Electrons at fillings 2/9, 2/7 and 3/7 of a Landau level that is 75% n = 1 and 25% n = 0, with bare Coulomb repulsion

Spin-polarized electrons on the infinite plane are confined to a Landau level that is 75% n = 1 and 25% n = 0, with ν particles per flux quantum. Lengths are in magnetic lengths ℓ, and energies in e²/ℓ. The pair potential is v(r) = 1/r, with transform v̂(k) = 2π/k. The level's form factor is F = 1 − (3/8)x, with x = k². We bound ε, the least interaction energy per particle less the uniform mean field, in this projected model.

Bounds are rounded outwards: lower ones and their terms down, and upper ones (the trial states' energies) up. Gaps and percentages come from the printed numbers.

The guiding centres Rⱼ have a structure factor s = ⟨|Σⱼ exp(ik·Rⱼ)|²⟩/N ≥ 0, averaged over angles and without the mean density's peak. Write x = k² and [f] = ∫s f exp(−x/2) dx. A particle has on average aₘ = 2ν − 2(−1)ᵐ + [Lₘ] ≥ 0 partners of relative angular momentum m, with Laguerre's Lₘ(x). The statistics make aₘ = 0 for even m. With U = (1 − (3/8)x)²/(2√x), ε = ε₀ + [U]/2, where ε₀ = −½∫U exp(−x/2) dx = −0.42104, rounded down. Since s ≥ 0, any W ≤ U has [W] ≤ [U]. A certificate is a W whose moment the constraints bound from below. Interval arithmetic proves each inequality for all x > 0.

Those are the pair constraints. For three-fermion operators O, ⟨O†O + OO†⟩ ≥ 0 gives matrix conditions on the same unknowns. T2 is for a pair with odd m and a hole with angular momentum j about it, up to some m + j. Its diagonal is aₘ/4 + [ψ] ≥ 1, where ψ = 2(i!/(i + l)!) xˡ Lᵢ⁽ˡ⁾(x)² exp(−x/2), i = min(m, j) and l = |m − j|. T1 is for three particles, up to some total angular momentum, and starts with 3a₁ + a₃ ≥ 16 − 16/(3ν).

ν = 2/9.
W = 0.2001L₀ + 0.094L₁ + 0.0795L₂ + 0.0152L₃ = 0.3888 − 0.2986x + 0.1251x²/2 − 0.0152x³/6 ≤ U

x | 0.5 | 1 | 1.9 | 4 | 7.7 | 10 | 15
U | 0.4668 | 0.1953 | 0.0300 | 0.0625 | 0.6419 | 1.196 | 2.762
W | 0.2548 | 0.1502 | 0.0299 | 0.0331 | 0.6416 | 1.124 | 1.434

So [W] = 0.3408 − 0.7776ν + 0.094a₁ + 0.0152a₃, and ε ≥ −0.42104 + 0.08400 = −0.33704.

ν = 2/7.
W = 0.1963L₀ + 0.0894L₁ + 0.0811L₂ + 0.0171L₃ + 0.0037L₄ + 0.0005L₅ = 0.3881 − 0.3202x + 0.1596x²/2 − 0.0369x³/6 + 0.0062x⁴/24 − 0.0005x⁵/120 ≤ U

x | 0.5 | 1 | 2.2 | 4 | 7.8 | 10 | 15 | 20.1
U | 0.4668 | 0.1953 | 0.0103 | 0.0625 | 0.6634 | 1.196 | 2.762 | 4.766
W | 0.2472 | 0.1418 | 0.0102 | 0.0524 | 0.6630 | 1.183 | 2.698 | 4.747

So [W] = 0.3482 − 0.7762ν + 0.0894a₁ + 0.0171a₃ + 0.0005a₅, and ε ≥ −0.42104 + 0.06321 = −0.35783.

ν = 3/7.
W = 0.13821L₀ + 0.05657L₁ + 0.0645L₂ + 0.01164L₃ = 0.27092 − 0.22049x + 0.09942x²/2 − 0.01164x³/6 ≤ U

x | 0.5 | 1 | 2 | 2.9 | 4 | 6.4 | 10 | 15
U | 0.4668 | 0.1953 | 0.0221 | 0.0022 | 0.0625 | 0.3874 | 1.196 | 2.762
W | 0.1729 | 0.0982 | 0.0133 | 0.0022 | 0.0602 | 0.3873 | 1.097 | 1.601

So [W] ≥ 0.07816 + 0.02165a₁ + 0.01164(3a₁ + a₃ − 32/9), and ε ≥ −0.42104 + 0.03908 = −0.38196.

Upper bounds come from Hartree–Fock states. Uniform occupation gives νε₀, and each density wave adds its direct energy less its exchange. One crystal that converged poorly is left out.

State | ν = 2/9 | ν = 2/7 | ν = 3/7
uniform occupation | −0.0935 | −0.1202 | −0.1804
stripes | −0.2662 (period 5) | −0.2893 (period 4.7) | −0.3245 (period 4.4)
triangular Wigner crystal | −0.3058 | −0.3223 | −0.3391
triangular crystal of 2-particle bubbles | −0.2343 | −0.2763 | −0.3288
triangular crystal of 3-particle bubbles | – | – | −0.3045

Optimized lower bounds follow, first from the pair constraints up to a given m, and last with one group of them left out.

Constraints | ν = 2/9 | ν = 2/7 | ν = 3/7 | Time
s ≥ 0 alone | −0.4211 | −0.4211 | −0.4211 | –
m ≤ 1 | −0.4208 | −0.4211 | −0.4211 | 0.04 s
m ≤ 3 | −0.3370 | −0.3596 | −0.3912 | 0.06 s
m ≤ 5 | −0.3293 | −0.3578 | −0.3859 | 0.06 s
m ≤ 7 | −0.3287 | −0.3570 | −0.3858 | 0.07 s
m ≤ 11 | −0.3285 | −0.3567 | −0.3847 | 0.1 s
m ≤ 15 | −0.3282 | −0.3564 | −0.3846 | 0.1 s
m ≤ 19 | −0.3281 | −0.3563 | −0.3846 | 0.2 s
pairs and T1 to 15 | −0.3281 | −0.3563 | −0.3795 | 0.2 s
pairs and T2 to 4 | −0.3281 | −0.3563 | −0.3840 | 0.2 s
pairs and T2 to 10 | −0.3272 | −0.3491 | −0.3714 | 0.4 s
pairs and T1 to 15 and T2 to 16 | −0.3245 | −0.3463 | −0.3704 | 1.5 s
m ≤ 19 without the statistics' zeros | −0.3283 | −0.3573 | −0.3890 | –
m ≤ 19 without aₘ ≥ 0 | −0.3735 | −0.3774 | −0.3861 | –

With gaps relative to the best trial state's gain over uniform occupation:
At ν = 2/9, −0.3245 ≤ ε ≤ −0.3058 (8.8%); T1 and T2 close 16% of the gap that pairs leave.
At ν = 2/7, −0.3463 ≤ ε ≤ −0.3223 (12%); T1 and T2 close 29% of the gap that pairs leave.
At ν = 3/7, −0.3704 ≤ ε ≤ −0.3391 (20%); T1 and T2 close 31% of the gap that pairs leave.

The first amplitudes at the relaxations' optima are uncertified, and 0 means under 0.0005.

m | 1 | 3 | 5 | 7
pseudopotential Vₘ | 0.469 | 0.304 | 0.228 | 0.191
ν = 2/9: aₘ with pair constraints | 0 | 0 | 0 | 3.39
with T1 and T2 | 0 | 0 | 1.15 | 0.91
in the best trial state | 0.03 | 0.31 | 1.03 | 1.64
ν = 2/7: aₘ with pair constraints | 0 | 0 | 2.73 | 3.58
with T1 and T2 | 0 | 0.54 | 2.57 | 1.17
in the best trial state | 0.13 | 0.89 | 1.81 | 1.74
ν = 3/7: aₘ with pair constraints | 0 | 2.89 | 3.65 | 0
with T1 and T2 | 0.31 | 2.67 | 2.25 | 1.33
in the best trial state | 0.74 | 2.21 | 2.08 | 1.27